A spin-3 Bose gas with collision energies 0, 5, 5, 3: bounds for all particle numbers

N bosons of spin f = 3 share one spatial mode, so each has 7 states. With n_F the number of pairs of total spin F = 0, 2, 4, 6,
H = 5 n₂ + 5 n₄ + 3 n₆.
Bound the ground-state energy E_N for every N, and the energy per pair e = lim 2E_N/N².

After allowing for any numerical error, bounds are rounded outwards (lower ones down, upper ones up). Gaps and percentages come from the printed numbers.

The energy per pair is linear in the fractions x_F of pairs with each F, and any condensate bounds it from above. In one Zeeman state the x_F are squared Clebsch–Gordan coefficients, and the energies are about 3 for |3⟩, 3.909 for |2⟩, 4.091 for |1⟩ and 3.420 for |0⟩. The lowest has x = (0, 0, 0, 1). Among all superpositions of two Zeeman states, the following have the two lowest interior minima. The state √p |1⟩ + √(1 − p) |−1⟩ has (45/11) p² + (45/11) (1 − p)² + (400/77) p(1 − p), which is 515/154 ≤ 3.345 at p = 1/2. The state √p |2⟩ + √(1 − p) |−2⟩ has (43/11) p² + (43/11) (1 − p)² + (526/77) p(1 − p), which is 282/77 ≤ 3.663 at p = 1/2. A search over all 7 amplitudes finds nothing below the best of these, so e ≤ 3.000, with x ≈ (0, 0, 0, 1.000).

For k = 1, …, 6, the rank-k multipole's square, N + 2 Σ R_k(F) n_F with the 6j symbol R_k(F) = 7{3 3 F; 3 3 k}, isn't negative. So G_k = Σ R_k(F) x_F ≥ −1/(N − 1), which tends to 0. Minimizing over the x_F under such conditions bounds e from below. Start from e ≥ 0 at x₀ = 1, and each time impose the violated one that gains most.
1. G₅ = (−132 x₀ + 55 x₂ + 34 x₄ + x₆)/132 is −1 there. Imposing G₅ ≥ 0 gives e ≥ 2.977, at x₀ = 1/133 and x₆ = 132/133. In its place, G₃ (which was −1.0) would give 2.571 and G₁ (which was −1.0) would give 1.714.
All 6 now hold. As Σ x_F = 1,
5 x₂ + 5 x₄ + 3 x₆ = 396/133 + (396/133) G₅ + (104/133) x₂ + (167/133) x₄,
so for every N, (396/133) N(N − 1) − (396/133) N ≤ 2E_N ≤ 3 N(N − 1).

Unrounded, the best condensate has G₁ ≈ 0.75, G₂ ≈ 0.42, G₃ ≈ 0.17, G₄ ≈ 0.045, G₅ ≈ 0.0076, G₆ ≈ 0.00058. Its excess of 0.023 over 2.977 comes from the certificate's terms (multiplier times value in the unrounded state), led by (396/133)·0.00758 for G₅ (98%). The other 2% is rounding.

Any q of the bosons have at least the q-particle ground energy, so that energy per pair also bounds e. It can be taken for the plain H, or after subtracting the best multiples of the G_k.
q | levels | e ≥, plain | e ≥, with G_k | gap | time
2 | 4 | 0.000 | 2.977 | 2.6% | <1 ms
3 | 8 | 2.281 | 2.983 | 1.9% | 50 ms
4 | 18 | 2.281 | 2.983 | 1.9% | 70 ms
6 | 58 | 2.729 | 2.989 | 1.2% | 90 ms
8 | 151 | 2.913 | 2.995 | 0.56% | 0.1 s
12 | 676 | 2.999 | 2.999 | 0.11% | 0.4 s
Gaps are shares of 109/28 − 3.000, the gain over the mean pair energy. So 2.999 ≤ e ≤ 3.000, with the lower bound from the row q = 12, whose own certificate isn't printed.

At finite N, the bounds on E_N are:
N | ≥ (same certificate) | ≥ (linear program at this N) | ≤ (diagonalization) | ≤ (condensate)
8 | 71.4 | 71.4 | 81.6 | 84.0
9 | 93.7 | 93.7 | 108.0 | 108.0
12 | 178.6 | 178.6 | 198.0 | 198.0
16 | 333.4 | 333.4 | 360.0 | 360.0
24 | 786.0 | 786.0 | 828.0 | 828.0